Anticommuting sets for the Ising model in a tilted field on a triangle

Each site has a spin ½ with Pauli matrices X, Y, Z, and a string is a product of these. Enclose the lowest eigenvalue E₀ of
  (a) H = −2Z₁Z₂ − 2Z₁Z₃ − 2Z₂Z₃ − 2X₁ − 2X₂ − 2X₃ − Z₁ − Z₂ − Z₃
  (b) H = −2Z₁Z₂ − 2Z₁Z₃ − 2Z₂Z₃ − X₁ − 3X₂ − 3X₃ − 2Z₁ − Z₂ − Z₃

Bounds are rounded outwards (lower ones down, upper ones up). Percentages come from the rounded numbers as printed.

(a) Giving each term its own lowest eigenvalue, E₀ ≥ −15. These terms anticommute:
  Z₁Z₂ with X₁, X₂
  Z₁Z₃ with X₁, X₃
  Z₂Z₃ with X₂, X₃
  X₁ with Z₁
  X₂ with Z₂
  X₃ with Z₃
A sum Σ aP of mutually anticommuting strings squares to Σ a², so it is at least −√(Σ a²). Splitting the terms into such groups,
  −2X₁ − 2Z₁Z₂ ≥ −√(4 + 4) = −2√2
  −2X₂ − 2Z₂Z₃ ≥ −√(4 + 4) = −2√2
  −2X₃ − 2Z₁Z₃ ≥ −√(4 + 4) = −2√2
  −Z₁ − Z₂ − Z₃ ≥ −3 (term by term)
and E₀ ≥ −3 − 6√2 ≥ −11.4853.

Putting a = ⟨P⟩ gives Σ⟨P⟩² ≤ 1 on any such set. These inequalities can be added with weights, even where the sets overlap. The weighted sets
  1 × {X₁, Z₁}
  1 × {X₂, Z₂}
  2 × {Z₁Z₂, X₁}
  1 × {X₃, Z₃}
  2 × {Z₁Z₃, X₃}
  2 × {Z₂Z₃, X₂}
add up to 2⟨Z₁Z₂⟩² + 2⟨Z₁Z₃⟩² + 2⟨Z₂Z₃⟩² + 3⟨X₁⟩² + 3⟨X₂⟩² + 3⟨X₃⟩² + ⟨Z₁⟩² + ⟨Z₂⟩² + ⟨Z₃⟩² ≤ 9. By Cauchy–Schwarz, with each squared coupling divided by its coefficient in that sum,
  ⟨H⟩² ≤ 9·(4/2 + 4/2 + 4/2 + 4/3 + 4/3 + 4/3 + 1 + 1 + 1) = 117,
so E₀ ≥ −3√13 ≥ −10.8167.

For an upper bound, take these blocks side by side (unnormalized, with Z = 1 on ↑):
  5|↑⟩ + |↓⟩ on site 1, with ⟨X₁⟩ = 5/13, ⟨Z₁⟩ = 12/13
  5|↑⟩ + |↓⟩ on site 2, with ⟨X₂⟩ = 5/13, ⟨Z₂⟩ = 12/13
  5|↑⟩ + |↓⟩ on site 3, with ⟨X₃⟩ = 5/13, ⟨Z₃⟩ = 12/13
A term's mean is the product of its parts' means in the blocks. This gives ⟨H⟩ = −2·(12/13)·(12/13) − 2·(12/13)·(12/13) − 2·(12/13)·(12/13) − 2·(5/13) − 2·(5/13) − 2·(5/13) − 12/13 − 12/13 − 12/13 = −1722/169 ≤ −10.1893.

Hence −10.8167 ≤ E₀ ≤ −10.1893, a gap of 6.2% of the trial energy's depth below the spectrum's mean (at 0). Numerically (uncertified) E₀ ≈ −10.2200, so the lower bound has 95% of the slack. In the numerical ground state the sets have Σ⟨P⟩² ≈ 0.99, 0.99, 0.87, 0.99, 0.87, 0.87. Equality in the bound would need, among other things, ⟨X₁⟩ ≈ 0.55, ⟨X₂⟩ ≈ 0.55 and ⟨X₃⟩ ≈ 0.55, where that state has 0.41, 0.41 and 0.41.

(b) Term by term, E₀ ≥ −17. Grouping the terms,
  −X₁ − 2Z₁ ≥ −√(1 + 4) = −√5
  −3X₂ − 2Z₁Z₂ ≥ −√(9 + 4) = −√13
  −3X₃ − 2Z₁Z₃ ≥ −√(9 + 4) = −√13
  −Z₂ − Z₃ − 2Z₂Z₃ ≥ −4 (term by term)
and E₀ ≥ −4 − √5 − 2√13 ≥ −13.4472.

The weighted sets
  2 × {X₁, Z₁}
  1 × {X₂, Z₂}
  2 × {Z₁Z₂, X₂}
  1 × {X₃, Z₃}
  2 × {Z₁Z₃, X₃}
  1 × {Z₂Z₃, X₂}
  1 × {Z₂Z₃, X₃}
add up to 2⟨Z₁Z₂⟩² + 2⟨Z₁Z₃⟩² + 2⟨Z₂Z₃⟩² + 2⟨X₁⟩² + 4⟨X₂⟩² + 4⟨X₃⟩² + 2⟨Z₁⟩² + ⟨Z₂⟩² + ⟨Z₃⟩² ≤ 10. By Cauchy–Schwarz,
  ⟨H⟩² ≤ 10·(4/2 + 4/2 + 4/2 + 1/2 + 9/4 + 9/4 + 4/2 + 1 + 1) = 150,
so E₀ ≥ −5√6 ≥ −12.2475.

For an upper bound, take these blocks side by side:
  7|↑⟩ + |↓⟩ on site 1, with ⟨X₁⟩ = 7/25, ⟨Z₁⟩ = 24/25
  3|↑⟩ + |↓⟩ on site 2, with ⟨X₂⟩ = 3/5, ⟨Z₂⟩ = 4/5
  3|↑⟩ + |↓⟩ on site 3, with ⟨X₃⟩ = 3/5, ⟨Z₃⟩ = 4/5
This gives ⟨H⟩ = −2·(24/25)·(4/5) − 2·(24/25)·(4/5) − 2·(4/5)·(4/5) − 7/25 − 3·(3/5) − 3·(3/5) − 2·(24/25) − 4/5 − 4/5 = −11.752.

Hence −12.2475 ≤ E₀ ≤ −11.752, a gap of 4.2% of the trial energy's depth below the spectrum's mean (at 0). Numerically E₀ ≈ −11.8300, so the lower bound has 84% of the slack. In the ground state the sets have Σ⟨P⟩² ≈ 1.00, 0.99, 0.97, 0.99, 0.97, 0.82, 0.82. Equality in the bound would need, among other things, ⟨X₁⟩ ≈ 0.41, ⟨Z₂Z₃⟩ ≈ 0.82 and ⟨X₂⟩ ≈ 0.61, where that state has 0.20, 0.71 and 0.56.